Is the CCSD density matrix that of any state? H₂CCPH with its H1–C1–P–H3 dihedral at 0°, (6e, 6o)

The model geometry is Cs, with these bond lengths in Å: C1–C2 1.31; C2–P 1.64; C1–H1, C1–H2 1.09; P–H3 1.39. Angles: C1–C2–P 180°, H1–C1–C2 121°, H3–P–C2 99°. Dihedral: H1–C1–P–H3 −92°. From there the two halves turn rigidly about C1–P, until the dihedral H1–C1–P–H3 is 0°. H is the Coulomb Hamiltonian of 6 electrons in the 6 natural orbitals of a singlet CASSCF/cc-pVDZ solution, with 12 inner orbitals kept full. This finite model is defined by its integrals in double precision, and its lower bounds say nothing about the continuum.

Orbitals (main atomic weights):
1: σ(C1–C2); C2 2p 32%, C1 2p 24%, C1 2s 23%
2: σ(C1–H2); C1 2p 49%, H2 1s 36%
3: π(C1–C2); C1 2p 54%, C2 2p 41%
4: π*(C1–C2); C2 2p 49%, C1 2p 44%
5: σ*(C1–H2); H2 1s 41%, C1 2s 32%
6: σ*(C1–C2); C1 2p 40%, C2 2s 24%, C2 2p 14%

The determinant Φ with occupations |222000⟩ lies at −418.0605 hartree. E is H's lowest singlet eigenvalue, in millihartree (mEh) from there, and −E will be called the correlation energy. Which positivity conditions do the CCSD moments break, and does that take the CCSD energy below E?

Energy bounds are rounded outwards (lower ones down, upper ones up), and the Hartree–Fock, MP2, CCSD and CCSD(T) energies towards E. The bounds' gaps, and the percentages that follow, come from the printed numbers.

⟨H⟩ is linear in the one- and two-electron density matrices (the moments), so its minimum under conditions that every state obeys is a lower bound, here certified in interval arithmetic. The minimizing moments are called the optimum. With annihilators a, occupations n = a†a and their total N, ⟨B†B⟩ ≥ 0 for any linear combination B of monomials aa (D), a†a† (Q) or a†a (G). For aaa (T1) or a†aa (T2), the three-electron terms cancel in ⟨B†B + BB†⟩ ≥ 0. The moments are spin-invariant, and obey the sum rules ⟨X(N − 6)⟩ = ⟨XS_z⟩ = 0 for X = 1 or a†a.

Full CI (175 singlet functions) gives a state Ψ with the leading weights |222000⟩ 0.946, |220200⟩ 0.030, |121101⟩ 0.0038, |121110⟩ 0.0037, |202020⟩ 0.0033, |211101⟩ 0.0033. Ψ proves E ≤ −73.867 and is numerically exact, so a lower bound's gap to that is its own slack. MP2, CCSD (iterated from the CISD amplitudes) and CCSD(T) are floating-point values for the same H, on the restricted Hartree–Fock solution that Φ relaxes to. Its HOMO–LUMO gap is 0.63 hartree. In mEh from Φ, it lies at −0.072, MP2 at −55.707, CCSD at −73.579 and CCSD(T) at −73.659.

The CCSD moments are symmetrized matrix elements between its left (Λ) and right states. They obey the sum rules and give its energy, but since the two states differ, squares need not be positive. Like the optima, they are uncertified. In this selection, n with no arrow counts both spins, and S is an orbital's spin.
rounded mean of | Ψ | CCSD | DQG+T1+T2 | DQG
n₁ | 1.984 | 1.985 | 1.984 | 1.982
n₂ | 1.980 | 1.981 | 1.980 | 1.979
n₃ | 1.926 | 1.926 | 1.926 | 1.919
n₄ | 0.075 | 0.074 | 0.075 | 0.082
n₅ | 0.019 | 0.019 | 0.019 | 0.021
n₆ | 0.016 | 0.016 | 0.016 | 0.018
a†₄↑a†₄↓a₃↓a₃↑ | −0.172 | −0.172 | −0.172 | −0.179
a†₅↑a†₅↓a₂↓a₂↑ | −0.058 | −0.058 | −0.059 | −0.065
a†₆↑a†₆↓a₂↓a₂↑ | −0.033 | −0.032 | −0.033 | −0.038
S₃·S₄ | −0.005 | −0.005 | −0.005 | −0.004
S₁·S₃ | −0.004 | −0.004 | −0.004 | −0.006

An eigenvalue is the least value of a condition's mean square over B with coefficients of norm 1. For the CCSD moments:
condition | eigenvalue | its operator B
D | −0.00008 | 0.72 a₄↓a₄↑ − 0.49 a₅↓a₅↑ − 0.40 a₆↓a₆↑ − 0.16 a₅↓a₄↑ + 0.16 a₅↑a₄↓ + …
Q | −0.00007 | 0.68 a†₃↑a†₃↓ − 0.58 a†₁↑a†₁↓ − 0.42 a†₂↑a†₂↓ + 0.11 a†₄↑a†₄↓ + …
G | −0.00008 | 0.55 a†₃↑a₄↓ + 0.47 a†₁↑a₅↓ − 0.46 a†₂↑a₆↓ + 0.41 a†₂↑a₅↓ + 0.26 a†₁↑a₆↓ + …
T1 | above −10⁻⁵ | –
T2 | −0.00018 | 0.50 n₄↑a₃↑ + 0.46 n₄↓a₃↑ + 0.24 n₆↑a₃↑ − 0.24 a†₃↓a₄↓a₄↑ + 0.23 n₆↓a₃↑ + …

CCSD violates D, for example on orbitals 1 [σ(C1–C2)], 2 [σ(C1–H2)], 3 [π(C1–C2)], 4 [π*(C1–C2)] and 6 [σ*(C1–C2)]. Take B₁ = a₃↑a₁↑, B₂ = a₃↑a₂↑ and B₃ = a₆↑a₄↑.
rounded mean of | Ψ | CCSD
B₁†B₁ = n₁↑n₃↑ | 0.955825 | 0.955982
B₂†B₂ = n₂↑n₃↑ | 0.953783 | 0.953882
B₃†B₃ = n₄↑n₆↑ | 0.001118 | 0.000769
B₁†B₂ = n₃↑a†₁↑a₂↑ | −0.000444 | −0.000485
B₁†B₃ = a†₁↑a†₃↑a₆↑a₄↑ | −0.018824 | −0.018544
B₂†B₃ = a†₂↑a†₃↑a₆↑a₄↑ | 0.020565 | 0.020023
For B = B₁ − B₂ + 47B₃, the last column gives ⟨B†B⟩ = 0.955982 + 0.953882 + 2209×0.000769 + 2×0.000485 − 94×0.018544 − 94×0.020023 = −0.015743, against 0.677592 in Ψ.

CCSD violates Q, for example on orbitals 1 [σ(C1–C2)], 3 [π(C1–C2)], 4 [π*(C1–C2)], 5 [σ*(C1–H2)] and 6 [σ*(C1–C2)]. Take B₁ = a†₄↑a†₆↑, B₂ = a†₄↑a†₅↑ and B₃ = a†₁↑a†₃↑.
rounded mean of | Ψ | CCSD
B₁†B₁ = (1−n₄↑)(1−n₆↑) = 1 − n₄↑ − n₆↑ + n₄↑n₆↑ | 0.955800 | 0.955975
B₂†B₂ = (1−n₄↑)(1−n₅↑) = 1 − n₄↑ − n₅↑ + n₄↑n₅↑ | 0.953738 | 0.953831
B₃†B₃ = (1−n₁↑)(1−n₃↑) = 1 − n₁↑ − n₃↑ + n₁↑n₃↑ | 0.000825 | 0.000509
B₁†B₂ = −(1 − n₄↑)a†₅↑a₆↑ | 0.000304 | 0.000340
B₁†B₃ = a₆↑a₄↑a†₁↑a†₃↑ = a†₁↑a†₃↑a₆↑a₄↑ | −0.018824 | −0.018544
B₂†B₃ = a₅↑a₄↑a†₁↑a†₃↑ = a†₁↑a†₃↑a₅↑a₄↑ | −0.012603 | −0.012271
For B = 3B₁ + 2B₂ + 144B₃, the last column gives ⟨B†B⟩ = 9×0.955975 + 4×0.953831 + 20736×0.000509 + 12×0.000340 − 864×0.018544 − 576×0.012271 = −0.112309, against 6.004736 in Ψ.

The lower bounds L are:
conditions | L | gap over −E | seconds
DQ | −266.691 | 261% | 0.2
DQG | −78.543 | 6.3% | 0.3
DQG+T1 | −74.812 | 1.3% | 0.5
DQG+T1+T2 | −73.993 | 0.17% | 2.9
Each comes with an identity ⟨H⟩ − L = a sum of squares, which holds for any moments that obey the sum rules. Split by condition, the certificates found give, in mEh:
certificate | moments | D | Q | G | T1 | T2 | rounding | ⟨H⟩ − L
DQ | Ψ | 91.609 | 101.214 | – | – | – | 0.001 | 192.824
DQ | CCSD | 91.844 | 101.269 | – | – | – | −0.001 | 193.112
DQG | Ψ | 0.287 | 0.435 | 3.954 | – | – | 0.000 | 4.676
DQG | CCSD | 0.281 | 0.418 | 4.266 | – | – | −0.001 | 4.964
DQG+T1 | Ψ | 0.031 | 0.029 | 0.606 | 0.279 | – | 0.000 | 0.945
DQG+T1 | CCSD | −0.002 | −0.005 | 0.969 | 0.270 | – | 0.001 | 1.233
DQG+T1+T2 | Ψ | 0.001 | 0.001 | 0.071 | 0.002 | 0.051 | 0.000 | 0.126
DQG+T1+T2 | CCSD | 0.000 | 0.000 | 0.210 | 0.002 | 0.202 | 0.000 | 0.414

CCSD is at least 0.288 mEh above E (about 0.39% of −E), although no state has its moments. CCSD(T) is at least 0.208 mEh above E (about 0.28% of −E). MP2 is at least 18.160 mEh above E (about 25% of −E).